Grand potential of free fermions on a three-dimensional net with coordination 5, 6 and 7 at T = 1

The infinite net has sites A, B and C in each cell (r₁,r₂,r₃). The bonds are A–A(0,0,1), A–B, A–B(0,−1,0), A–C, A–C(1,0,0), A–C(1,0,−1), B–B(0,0,1), B–C, B–C(0,1,0) and their translates, where a bare letter means cell 0. Spinless fermions hop with the one-particle matrix h, whose elements are −1 on every bond, with site energies −1 on A, B and 1 on C measured from the chemical potential. With Boltzmann's constant 1, bound W = −1/6 − T ln 2 − Ω, where Ω is the grand potential per site.

Bounds are rounded outwards (lower ones down, upper ones up), and the gaps between them come from the printed numbers.

Over h's eigenvalues ε, Ω = ⟨ε⟩/2 − T⟨ln 2cosh(ε/2T)⟩. So W is the mean of g(x) = ln cosh((1/2)√x) over the spectrum of x = h². As a sum of T ln(1 + x/ν²) over Matsubara frequencies ν, g has derivatives of alternating sign. The absolute entries of h map the site weights (5, 4, 4) to (35, 30, 27), at most 15/2 times as much, so x ≤ 225/4.

Summing the squares in a row of hᵏ gives the diagonal of h²ᵏ.
At A, h²: 8×1² = 8; h⁴: 8² + 4×3² + 5×2² + 20×1² = 140; h⁶: 24² + 4×19² + 14² + 2×13² + 4×9² + 2×7² + 8×5² + 4×4² + 12×3² + 19×2² + 22×1² = 3446.
At B, h²: 7×1² = 7; h⁴: 7² + 2×3² + 8×2² + 16×1² = 115; h⁶: 3×19² + 2×16² + 2×13² + 4×9² + 2×6² + 4×5² + 12×4² + 6×3² + 16×2² + 22×1² = 2761.
At C, h²: 6×1² = 6; h⁴: 6² + 2² + 26×1² = 66; h⁶: 14² + 4×13² + 2×7² + 10×4² + 4×3² + 19×2² + 36×1² = 1278.

For k = 0, 1, …, the moments mₖ = ⟨xᵏ⟩ begin 1, 7, 107, 2495, 214033/3, 6777521/3, 76010479, 2665842501. The means of (225/4 − x)xᵏ begin 197/4, 1147/4, 14095/4, 827993/12, 21047341/12, 204272159/4.

A Gauss, Radau or Lobatto rule replaces the spectrum by a few weighted nodes with the same moments up to order K, fixing none, one or both ends of x's range as nodes. The others are the roots of a polynomial that is orthogonal under the weight which vanishes at those ends. The rule integrates a Hermite interpolant of g, whose remainder has one sign, so rules with a node at 0 give lower bounds and the others upper bounds.
K = 1: Lobatto gives (197/225) g(0) + (28/225) g(225/4), so W ≥ 0.380.
   Gauss gives g(7), so W ≤ 0.699.
K = 2: Radau gives (58/107) g(0) + (49/107) g(107/7), so W ≥ 0.586.
   Radau gives 0.9766 g(1147/197) + 0.02335 g(225/4) ≈ 0.5851 + 0.0714, so W ≤ 0.657.
K = 3: Lobatto gives 0.4607 g(0) + 0.5308 g(12.29) + 0.008484 g(225/4) ≈ 0 + 0.578 + 0.026, so W ≥ 0.604.
   Gauss, from the roots of 29x² − 873x + 3008, gives 0.86325 g(3.969) + 0.13675 g(26.13) ≈ 0.372 + 0.256, so W ≤ 0.628.
K = 4: Radau, from the roots of 2256x² − 87167x + 528307, gives 0.30196 g(0) + 0.624014 g(7.5273) + 0.0740218 g(31.111) ≈ 0 + 0.4624 + 0.1554, so W ≥ 0.6178.
   Radau, from the roots of x² − 26.1477x + 80.6925, gives 0.82436 g(3.5747) + 0.173012 g(22.5730) + 0.002626 g(225/4) ≈ 0.32381 + 0.29257 + 0.00803, so W ≤ 0.6245.
K = 5: Lobatto, from the roots of x² − 35.258x + 192.64, gives 0.26774 g(0) + 0.63913 g(6.760) + 0.092214 g(28.50) + 0.00091788 g(225/4) ≈ 0 + 0.4336 + 0.1827 + 0.0028, so W ≥ 0.6191.
   Gauss, from the roots of 13674x³ − 690261x² + 8076719x − 16795736, gives 0.6858 g(2.647) + 0.2692 g(13.53) + 0.04498 g(34.31) ≈ 0.2056 + 0.3152 + 0.1007, so W ≤ 0.6215.

Gaps are relative to the last row's midpoint, W ≈ 0.620, and some odd K are skipped.
K | W ≥ | W ≤ | gap/W
6 | 0.62017 | 0.62101 | 0.14%
7 | 0.62030 | 0.62059 | 0.047%
8 | 0.62043 | 0.62054 | 0.018%
10 | 0.620474 | 0.620488 | 0.0023%
12 | 0.6204790 | 0.6204810 | 0.00032%
14 | 0.62047967 | 0.62047995 | 4.5×10⁻⁵%
These rules and 14 exact moments took 0.4 s. The high-temperature series begins with about 0.8750 − 0.5573 + 0.8663 − 1.880 ≈ −0.6960, with growing terms from the second on. Over a range of T, K = 8 gives:
T | W ≥ | W ≤
4 | 0.210789 | 0.210790
2 | 0.385807 | 0.385808
1 | 0.62043 | 0.62054
1/2 | 0.8397 | 0.8436
1/4 | 0.979 | 0.998

Now reverse the hopping's sign on the B–C(0,1,0) bonds.
At A, h²: 8×1² = 8; h⁴: 8² + 3×3² + 4×2² + 21×1² = 128; h⁶: 20² + 2×19² + 17² + 15² + 2×13² + 12² + 2×9² + 4×5² + 2×4² + 18×3² + 15×2² + 24×1² = 2658.
At B, h²: 7×1² = 7; h⁴: 7² + 3² + 6×2² + 17×1² = 99; h⁶: 17² + 2×16² + 2×15² + 11² + 3×9² + 2×5² + 6×4² + 6×3² + 14×2² + 26×1² = 1897.
At C, h²: 6×1² = 6; h⁴: 6² + 26×1² = 62; h⁶: 2×13² + 12² + 11² + 9² + 7×4² + 4×3² + 11×2² + 38×1² = 914.
The moments become 1, 7, 289/3, 1823, 123281/3, 3057761/3, …, first differing at m₂. With the same K for both models, it takes K = 4 to prove that this lowers Ω, by W ≥ 0.6249 against the old bound, W ≤ 0.6245.